Four strictly correlated electrons in a row of three model atoms

On a continuous line, the density ρ is a sum of normalized peaks, with weights 2.25 for exp(−|x|), 1 for exp(−3|x − 6|) and 0.75 for exp(−|x − 11|). Pairs at distance d repel with w = 1/d. V is the least mean repulsion of any plan, a joint distribution of the four positions with density ρ.

Bounds on the repulsion are rounded outwards (lower ones down, upper ones up), but the terms of a sum to the nearest. Gaps come from the printed numbers.

Let N(x) be the mean number to the left of x. For falling, convex w, Seidl's plan is optimal (Colombo, De Pascale and Di Marino): draw t uniformly from (0, 1), and put the electrons where N(x) = t, t + 1, t + 2 and t + 3. It keeps the count in every interval as steady as whole numbers allow. Here the electrons' territories meet at x = −0.12, 1.50 and 6.23.

To bound its energy, cut t into K equal slices. Since w is convex, a pair's mean repulsion in a slice is at least w at its mean distance (Jensen), and at most the chord of w there, drawn across all distances that the positions' ranges allow (w at the least, if they are unbounded). For K = 5, with the chords from unrounded positions:
t | ranges of the positions | mean positions | repulsion ≥ | ≤
0 to 0.2 | −∞ to −1.73, −0.12 to 0.07, 1.50 to 3.11, 6.23 to 6.74 | −2.73, −0.02, 2.10, 6.42 | 0.369 + 0.207 + 0.109 + 0.472 + 0.155 + 0.231 ≥ 1.54 | 2.01
0.2 to 0.4 | −1.73 to −1.03, 0.07 to 0.28, 3.11 to 5.60, 6.74 to 10.08 | −1.34, 0.17, 4.95, 8.62 | 0.662 + 0.159 + 0.100 + 0.209 + 0.118 + 0.272 ≥ 1.52 | 1.91
0.4 to 0.6 | −1.03 to −0.63, 0.28 to 0.55, 5.60 to 5.88, 10.08 to 10.93 | −0.82, 0.41, 5.76, 10.57 | 0.813 + 0.152 + 0.088 + 0.187 + 0.098 + 0.208 ≥ 1.54 | 1.62
0.6 to 0.8 | −0.63 to −0.34, 0.55 to 0.92, 5.88 to 6.04, 10.93 to 11.63 | −0.48, 0.72, 5.96, 11.24 | 0.833 + 0.155 + 0.085 + 0.191 + 0.095 + 0.189 ≥ 1.54 | 1.62
0.8 to 1 | −0.34 to −0.12, 0.92 to 1.50, 6.04 to 6.23, 11.63 to ∞ | −0.23, 1.18, 6.12, 12.63 | 0.709 + 0.157 + 0.078 + 0.202 + 0.087 + 0.154 ≥ 1.38 | 1.51

Averaging over the slices, with the last upper bound standing for V in gap/V:
K | V ≥ | V ≤ | gap/V | time
1 | 1.40 | no bound | – | 0.01 s
2 | 1.44 | 3.01 | 103% | 0.02 s
5 | 1.504 | 1.734 | 15% | 0.03 s
20 | 1.5252 | 1.5451 | 1.3% | 0.1 s
100 | 1.52733 | 1.52878 | 0.095% | 0.5 s
500 | 1.527471 | 1.527617 | 0.0096% | 3 s

The dual certificate is the Kantorovich potential u, whose slope at x is the leftward force from the other electrons when one is at x. With u(−∞) = 0, uncertified and from unrounded positions:
x | ρ | N(x) | the others | u′ | u
−4.5 | 0.012 | 0.012 | −0.1, 1.6, 6.2 | 0.09 | 0.49
−3 | 0.056 | 0.056 | −0.1, 1.8, 6.3 | 0.17 | 0.67
−1.5 | 0.25 | 0.251 | 0.1, 4.7, 7.4 | 0.42 | 1.08
0 | 1.1 | 1.125 | −2.2, 2.2, 6.5 | 0.02 | 1.96
1.5 | 0.25 | 1.999 | −0.1, 6.2, 16.9 | −0.33 | 1.20
3 | 0.056 | 2.194 | −1.8, 0.1, 6.7 | −0.09 | 0.89
4.5 | 0.030 | 2.244 | −1.5, 0.1, 7.2 | 0.06 | 0.87
6 | 1.5 | 2.750 | −0.4, 0.8, 11.4 | −0.03 | 0.91
7.5 | 0.029 | 3.255 | −1.5, 0.1, 4.8 | −0.17 | 0.73
9 | 0.051 | 3.301 | −1.3, 0.2, 5.3 | −0.09 | 0.54
10.5 | 0.23 | 3.477 | −0.9, 0.4, 5.7 | −0.06 | 0.43
12 | 0.14 | 3.862 | −0.3, 1.1, 6.1 | −0.04 | 0.35
13.5 | 0.031 | 3.969 | −0.1, 1.4, 6.2 | −0.03 | 0.29

Moving the peaks, with their shapes fixed (K = 200):
centres | V ≥ | V ≤
0, 3, 5.5 | 2.28433 | 2.28498
0, 4.5, 8.25 | 1.77322 | 1.77378
0, 9, 16.5 | 1.29313 | 1.29371
0, 12, 22 | 1.17992 | 1.18060